Sums of squares for the transverse-field Ising chain with second-neighbour bonds

Each site n ∈ ℤ has a spin ½, with Pauli matrices Xₙ, Yₙ, Zₙ, and

H = Σₙ [−XₙXₙ₊₁ − 0.5 XₙXₙ₊₂ − 2 Zₙ].

Bound the ground-state energy per site, e, by writing H as a constant plus squares.

Bounds are rounded outwards (lower ones down, upper ones up), but values after ≈ are rounded to the nearest. Gaps come from the printed numbers, unless stated otherwise.

Term by term, e ≥ −3.5. Anticommuting terms do better: (−X₁X₂ − 2Z₁)² = 5, which leaves −0.5X₁X₃, so e ≥ −√5 − 0.5 ≥ −2.737.

A square A†A has a nonnegative mean, and a Pauli string's lies in [−1, 1]. Write ≃ for equality once summed over translates.
A = 10X₁ + 8iY₁ − 5X₂ − 2X₃ has A†A = 193 − 160Z₁ − 100X₁X₂ + 20X₂X₃ − 40X₁X₃ ≃ 193 − 160Z₁ − 80X₁X₂ − 40X₁X₃.
The summand of H is then ≃ 0.0125 A†A − 2.4125, so e ≥ −2.4125.

A better choice:
B = 4X₁ + 3iY₁ − X₂ − X₃ − X₄ has B†B = 28 − 24Z₁ − 8X₁X₂ + 2X₂X₃ + 2X₃X₄ − 8X₁X₃ + 2X₂X₄ − 8X₁X₄ ≃ 28 − 24Z₁ − 4X₁X₂ − 6X₁X₃ − 8X₁X₄.
C = 4 − 3Z₂ − X₁X₂ − X₂X₃ − X₂X₄ has C†C = 28 − 24Z₂ − 8X₁X₂ − 8X₂X₃ + 2X₃X₄ + 2X₁X₃ − 8X₂X₄ + 2X₁X₄ ≃ 28 − 24Z₁ − 14X₁X₂ − 6X₁X₃ + 2X₁X₄.
The summand of H is then ≃ (1/60) B†B + (1/15) C†C − 7/3, so e ≥ −7/3 ≈ −2.3333.

Matrix-product states of bond dimension χ give e ≤ −2.228 (χ = 2), −2.229 (χ = 4) and −2.230 (χ = 8 to 32). From its unrounded means, the best has ⟨B†B⟩ = 2.5 and ⟨C†C⟩ = 0.91. With their weights these contribute 0.042 + 0.061 = 0.103, which up to rounding is its excess over −7/3. The best product state found has −2.1667, which puts the correlation energy at about 0.0633. Gaps to −2.230 below are fractions of that.

A semidefinite program finds the best squares built from all strings, of limited length, in a window of sites, with leftover terms of H bounded by their size:

most factors | most sites spanned | window | strings | e ≥ | gap | time
1 | 1 | 4 | 13 | −2.333 | 163% | 0.01 s
1 | 1 | 12 | 37 | −2.269 | 62% | 0.02 s
2 | 2 | 4 | 40 | −2.308 | 123% | 0.01 s
2 | 2 | 10 | 112 | −2.247 | 27% | 0.1 s
2 | 3 | 6 | 100 | −2.261 | 49% | 0.07 s
3 | 3 | 4 | 112 | −2.308 | 123% | 0.05 s
3 | 3 | 6 | 208 | −2.260 | 47% | 0.4 s
2 | 3 | 10 | 184 | −2.242 | 19% | 0.4 s
3 | 3 | 8 | 304 | −2.246 | 25% | 3 s
3 | 4 | 6 | 397 | −2.260 | 47% | 2 s

So −2.242 ≤ e ≤ −2.230. The lower bound comes from the row (2, 3, 10), by a separate certificate that is not printed. The row (2, 3, 10) falls from −2.242 to −2.244 when the squares may not use Yₙ anywhere, −2.244 without Xₙ, −2.243 without XₙXₙ₊₂ and −2.243 without Zₙ. Dropping the identity, XₙXₙ₊₁, YₙXₙ₊₁ or XₙYₙ₊₁ alone widens its unrounded gap by under 8%. Other strings, which it uses no more than these, were not tested.

uncertified mean | best row's optimum | trial state
XₙXₙ₊₁ | 0.454 | 0.419
XₙXₙ₊₂ | 0.397 | 0.341
Zₙ | 0.794 | 0.821
XₙXₙ₊₃ | 0.339 | 0.259